27 particles with the Riesz repulsion 1/r⁹ in a periodic 3D cell

27 identical classical particles lie in a periodic cell of volume 27, which is a 1 : 1 : √2 box. They and their images interact by v(r) = 1/r⁹. Enclose e₀, the least value of the energy per particle e.

Bounds are rounded outwards (lower ones down, upper ones up). Gaps come from the printed bounds.

The edges are 2.673, 2.673, 3.78, and the wave exp(2πik·x) with indices (n₁ n₂ n₃) has k² = q/14.287, where q = 2n₁² + 2n₂² + n₃². Take Ewald's split v = s + w with s = ∫ exp(−τr²) τ^(7/2) dτ/Γ(9/2) over τ > π, and let a hat denote the Fourier transform. Then e = b + ½ Σ s(r) + ½ Σ m ŵ(k). The first sum is over a particle's partners and images, averaged over particles, and the second over k ≠ 0, with m = |Σ exp(2πik·x)|²/729. The constant is b = [ŵ(0) − w(0)]/2 = 0.8246. Both sums are nonnegative, so e₀ ≥ 0.82.

A Bravais lattice fits if its reciprocal basis has integer indices with determinant ±27. The best found are:
basis | q | first three r (partners) | ½ Σ s | ½ Σ m ŵ | e, at most
(2 −1 −2) (1 2 −3) (1 0 4) | 14, 19, 18 | 1.062 (2), 1.071 (2), 1.075 (2) | 1.390 | 0.251 | 2.466
(2 −1 −2) (2 2 −1) (1 1 4) | 14, 17, 20 | 0.995 (2), 1.093 (2), 1.133 (2) | 1.482 | 0.251 | 2.558
(1 −1 −3) (0 3 0) (2 −1 3) | 13, 18, 19 | 0.985 (2), 1.08 (2), 1.093 (2) | 1.629 | 0.266 | 2.720
(1 1 3) (0 3 0) (3 0 0) | 13, 18, 18 | 0.985 (4), 1.224 (4), 1.26 (4) | 1.9160 | 0.2765 | 3.018
The best of 304 numerical descents is lower by 0.070. A particle's nearest partners average 8.22 at 1.03–1.13, 1.11 at 1.14–1.17, 0.59 at 1.19–1.20, 0.74 at 1.21–1.24, 0.15 at 1.27 and 0.89 at 1.29–1.33, and its verified energy gives e₀ ≤ 2.396.

Following Delsarte and Yudin, move a function g(x) = Σ g_k cos(2πk·x)/27 from the first sum to the second. Both stay nonnegative if g lies below s summed over images and g_k ≥ −ŵ(k), and the bound rises by [g₀ − g(0)]/2. Linear programs find g, and Taylor bounds on boxes prove the inequality. Gaps are relative to the 1.57 between b and the upper bound. Unused waves have g_k = 0, so their ½ Σ m ŵ is dropped, which is listed for the best trial on the same scale. The relaxed (dual) optimum can give an unused wave an impossible m ≤ −0.002, and the first with k² < 5.5 is named.
q up to | waves | lower bound | gap | dropped | violated | seconds
5 | 28 | 1.04 | 86% | 15% | m(1 0 2) = −0.28 | 0.3
10 | 66 | 1.653 | 47% | 15% | m(1 0 3) = −0.10 | 0.5
17 | 144 | 1.900 | 32% | 7.3% | m(3 0 0) = −0.25 | 0.7
34 | 402 | 2.113 | 18% | under 0.1% | m(2 1 5) = −0.12 | 2.1
52 | 798 | 2.150 | 16% | under 0.1% | m(3 0 6) = −0.052 | 6.1
69 | 1228 | 2.152 | 16% | under 0.1% | m(3 3 6) = −0.043 | 11
So 2.152 ≤ e₀ ≤ 2.396.

Some waves of the best certificate, with m averaged over those related by symmetry (uncertified; 0 means zero within the solvers' tolerance):
indices | number | q | k | ŵ | ŵ + g_k | m, relaxed | m, trial
(0 0 1) | 2 | 1 | 0.265 | 3.60 | 8.95 | 0 | 0.0001
(1 0 0) | 4 | 2 | 0.374 | 2.66 | 6.85 | 0 | 5×10⁻⁸
(1 0 1) | 8 | 3 | 0.458 | 1.98 | 5.20 | 0 | 6×10⁻⁷
(1 0 3) | 8 | 11 | 0.877 | 0.225 | 0.328 | 0 | 0.0039
(2 1 1) | 16 | 11 | 0.877 | 0.225 | 0.225 | 0 | 0.0031
(2 0 2) | 8 | 12 | 0.916 | 0.174 | 0.15 | 0 | 4×10⁻⁶
(1 1 3) | 8 | 13 | 0.954 | 0.134 | 0.082 | 0 | 2×10⁻⁵
(2 1 2) | 16 | 14 | 0.990 | 0.104 | 0 | 0.019 | 0.070
(0 0 4) | 2 | 16 | 1.058 | 0.0624 | 0.060 | 0 | 2×10⁻⁶
(2 2 0) | 4 | 16 | 1.058 | 0.0624 | 0 | 0.069 | 0.015
(2 0 3) | 8 | 17 | 1.091 | 0.0485 | 0 | 0.15 | 7×10⁻⁵
(2 2 1) | 8 | 17 | 1.091 | 0.0485 | 0 | 0.21 | 0.30
(1 0 4) | 8 | 18 | 1.122 | 0.0377 | 0 | 0.16 | 0.25
(3 0 0) | 4 | 18 | 1.122 | 0.0377 | 0.0024 | 0 | 0.0003
(2 1 3) | 16 | 19 | 1.153 | 0.0294 | 0 | 0.20 | 0.17
(3 0 1) | 8 | 19 | 1.153 | 0.0294 | 0 | 0.12 | 0.085
(1 1 4) | 8 | 20 | 1.183 | 0.0229 | 0 | 0.094 | 0.00031
(2 2 2) | 8 | 20 | 1.183 | 0.0229 | 0 | 0.050 | 0.057
(3 1 0) | 8 | 20 | 1.183 | 0.0229 | 0 | 0.16 | 0.0013
(3 1 1) | 16 | 21 | 1.212 | 0.0179 | 0 | 0.082 | 0.072
(2 0 5) | 8 | 33 | 1.520 | 0.000957 | 0.030 | 0 | 0.086
Over all waves, and from unrounded values, the trial's ½ Σ (ŵ + g_k) m is 26% of the gap, with 4% from (2 0 5), and its pairs' s − g is the rest.

The infinite fcc crystal has e = 2.208. That lies within the enclosure, so no frustration is proved.